Two spin-½ fermions on a ring with a well

Two spin-½ fermions (ħ = m = 1) move in the continuum on a ring of circumference 16, with −8 ≤ x ≤ 8, in the potential v(x) = −χ[−0.25, 0.25], where χ is 1 on its interval and 0 elsewhere. They have the Gaussian repulsion w(r) = 4 exp(−4r²) along the chord r = (16/π)|sin(πΔx/16)|. E is the lowest singlet without flux. What does a flux Φ of half a quantum do?

Bounds, including those on one-particle levels, are rounded outwards (lower ones down, upper ones up). Tabulated gaps come from the printed numbers.

The lowest one-particle levels are:
Φ | orbital | free wavenumber | energy to first order in v | certified at least
0 | 1 | 0 | 0 − 0.031 | −0.108
0 | 2, 3 | ±(1/8)π | 0.077 − 0.031 ± 0.031 | 0.033, 0.076
0 | 4, 5 | ±(1/4)π | 0.308 − 0.031 ± 0.030 | 0.255, 0.307
½ | 1, 2 | ±(1/16)π | 0.019 − 0.031 ± 0.031 | −0.108, 0.019
Dropping w gives E ≥ −2 × 0.108 = −0.216.

A preliminary trial state gives E ≤ −0.08. Bazley's inequality w ≥ P[P(w + c)⁻¹P]⁻¹P − c holds for any projection P and shift c > 0. If P keeps the orbital products with energy under the cutoff −0.08 + c, all others stay at or above −0.08, and a finite matrix gives the bound. For the orbitals (1,1) alone, ⟨w⟩ ≈ 0.775 would become 1/6.163 − 0.1 ≈ 0.062 at c = 0.1. The cutoff 0.02 keeps (1,1), (1,2) and (1,3), where 1/(w + 0.1) ≈ [[6.163, −1.272, 0], [−1.272, 9.365, 0], [0, 0, 8.961]]. From unrounded entries and orbital energies, H becomes [[−0.149, 0.023, 0], [0.023, −0.064, 0], [0, 0, −0.019]], which gives −0.155. The best trial state's main configurations in the first eight orbitals have these uncertified weights.
orbitals | energy | in that matrix's lowest state | in the best trial state
(1,2) | −0.108 + 0.033 = −0.075 | 0.0593 | 0.7324
(1,1) | −2 × 0.108 = −0.216 | 0.9407 | 0.2365
(3,3) | 2 × 0.076 = 0.152 | left out | 0.0119
(2,2) | 2 × 0.033 = 0.066 | left out | 0.0090
(1,4) | −0.108 + 0.255 = 0.147 | left out | 0.0023
(4,4) | 2 × 0.255 = 0.510 | left out | 0.0018
(5,5) | 2 × 0.307 = 0.614 | left out | 0.0016
all others | – | under 0.0005 | 0.0045

Rayleigh–Ritz gives upper bounds, and gaps are relative to w's effect, 0.127.
c | cutoff | states | lower | upper | gap | time
0.1 | 0.02 | 3 | −0.155 | −0.057 | 77% | 30 ms
0.3 | 0.22 | 8 | −0.112 | −0.081 | 24% | 30 ms
1 | 0.92 | 22 | −0.0939 | −0.0862 | 6.1% | 30 ms
3 | 2.92 | 65 | −0.0902 | −0.0886 | 1.3% | 40 ms
10 | 9.92 | 211 | −0.08958 | −0.08944 | 0.11% | 80 ms
30 | 29.92 | 623 | −0.089558 | −0.089497 | 0.048% | 0.52 s
So −0.089558 ≤ E ≤ −0.089497. Even without w, the enclosures of the orbital energies would leave a gap of 0.00012. The trial state has ⟨w⟩ ≈ 0.00672 and largest natural occupations 1.504, 0.459, 0.028, 0.004.

The same method encloses the other states.
state | bound without w | main orbitals and weight | lower | upper | minus E
lowest triplet at Φ = 0 | −0.075 | (1,2), over 99% | −0.072886 | −0.072820 | [0.016611, 0.016738]
lowest singlet at Φ = ½ | −0.216 | (1,2), 95% | −0.074412 | −0.074348 | [0.015085, 0.015210]
lowest triplet at Φ = ½ | −0.089 | (1,2), over 99% | −0.086242 | −0.086179 | [0.003255, 0.003379]
The flux raises the ground state by between 0.003255 and 0.003379. The ground state is a singlet at Φ = 0 and a triplet at Φ = ½.

Other repulsions give:
w | ground state at Φ = 0 | at Φ = ½ | shift
0.4 exp(−4r²) | singlet [−0.15343, −0.15332] | singlet [−0.14827, −0.14816] | [0.00505, 0.00527]
exp(−4r²) | singlet [−0.11247, −0.11238] | singlet [−0.09154, −0.09144] | [0.02084, 0.02103]
2 exp(−4r²) | singlet [−0.09648, −0.09640] | triplet [−0.08702, −0.08695] | [0.00938, 0.00953]
6 exp(−4r²) | singlet [−0.08730, −0.08722] | triplet [−0.08564, −0.08557] | [0.00158, 0.00173]